A strict-correlation bound on the ground state of three electrons hopping on 6 sites in a row

A finite lattice model has three spin-polarized electrons, at most one per site. The sites are at A 0, B 1, C 2, D 3, E 4, F 5. The Coulomb pair energy 60/r is rounded to w = 60, 30, 20, 15, 12 at distances r = 1, 2, 3, 4, 5. A trap 12r² around C gives the rounded site energies v = A 48, B 12, C 0, D 12, E 48, F 108. With n_i counting the particles on site i, the Hamiltonian is Ĥ = T + Σ v_i n_i + W, where W is the total repulsion and T hops with amplitude −t = −20 along the bonds AB, BC, CD, DE, EF. E₀ is its lowest eigenvalue.

Bounds are rounded outwards (lower ones down, upper ones up). Gaps come from the printed numbers.

The pair energies are
   B  C  D  E  F
A 60 30 20 15 12
B    60 30 20 15
C       60 30 20
D          60 30
E             60

Upper bounds. Without hopping, a best configuration (list of occupied sites) is ACD, with repulsion 30 + 20 + 60 = 110 and site energy 60, so E₀ ≤ 170. A trial vector from diagonalizing 20 states gives E₀ ≤ 117.28, with ⟨n⟩ = A 0.56, B 0.50, C 0.79, D 0.42, E 0.65, F 0.08. Gaps are relative to the 52.72 that hopping gains.

Lower bounds. For any potential u, Ĥ = (T + Σ (v_i + u_i) n_i) + (W − Σ u_i n_i). The first part describes free fermions, and is at least the sum of its lowest filled levels, which are rounded down here. The second is classical, and is at least its minimum over the 20 configurations.
1. Take u = 0. The filled levels sum to −25.26 + 2.75 + 24.83 = 2.32. The classical minimum is 62, at ACF (tied with ADF). So E₀ ≥ 64.32 (gap 100%).
2. Take u = −v, which leaves bare hopping. The filled levels sum to −36.04 − 24.94 − 8.91 = −69.89. The classical minimum is 110 + 60 = 170, at ACD (tied with BCE). So E₀ ≥ 100.11 (gap 33%).
3. Take the mean field of the trial occupations, Σ_{j≠i} w_ij ⟨n_j⟩, rounded and shifted: u = (1, 36, 21, 43, 0, 10). The filled levels sum to 1.46 + 28.47 + 38.90 = 68.83. The classical minimum is 75 − 89 = −14, at BDF. So E₀ ≥ 54.83 (gap 118%).
4. Maximize over u, which is Kohn–Sham theory with the strictly correlated functional, and round: u = (35, 70, 70, 70, 35, 0). The filled levels sum to 42.34 + 59.98 + 75.12 = 177.44. The classical minimum is 110 − 175 = −65, at ABD (tied with ACD, ACE, BCE, BDE and BDF). So E₀ ≥ 112.44 (gap 9.2%).

Before u is rounded, mixtures of the free ground states and of the classical minima share one density, A 0.58, B 0.49, C 0.72, D 0.42, E 0.64, F 0.15 (uncertified). The determinant of the filled levels is itself a trial state, with energy at most 119.1. The gap of 4.84 has two sources: the trial vector lies 1.23 above step 4's sum of levels and 3.61 above its classical minimum. Eight of the vector's likeliest configurations are
configuration | repulsion W | Σu | W − Σu above its minimum | probability
ACE | 30 + 15 + 30 = 75 | 140 | 0 | 0.272
BCE | 60 + 20 + 30 = 110 | 175 | 0 | 0.225
ACD | 30 + 20 + 60 = 110 | 175 | 0 | 0.146
BCD | 60 + 30 + 60 = 150 | 210 | 5 | 0.091
BDE | 30 + 20 + 60 = 110 | 175 | 0 | 0.073
ADE | 20 + 15 + 60 = 95 | 140 | 20 | 0.042
ABD | 60 + 20 + 30 = 110 | 175 | 0 | 0.034
ABE | 60 + 15 + 20 = 95 | 140 | 20 | 0.031

Changing the hopping, with u optimized anew and each gap relative to that hopping's gain:
t | E₀ ≥, with u = 0 | E₀ ≥, best u | E₀ ≤ | gap
1 | 85.9 | 167.90 | 168.66 | 57%
3 | 85.5 | 163.24 | 164.40 | 21%
10 | 80.4 | 143.87 | 146.49 | 11%
20 | 64.3 | 112.44 | 117.28 | 9.2%
30 | 40.2 | 79.33 | 85.86 | 7.8%
100 | −184.1 | −161.98 | −150.80 | 3.5%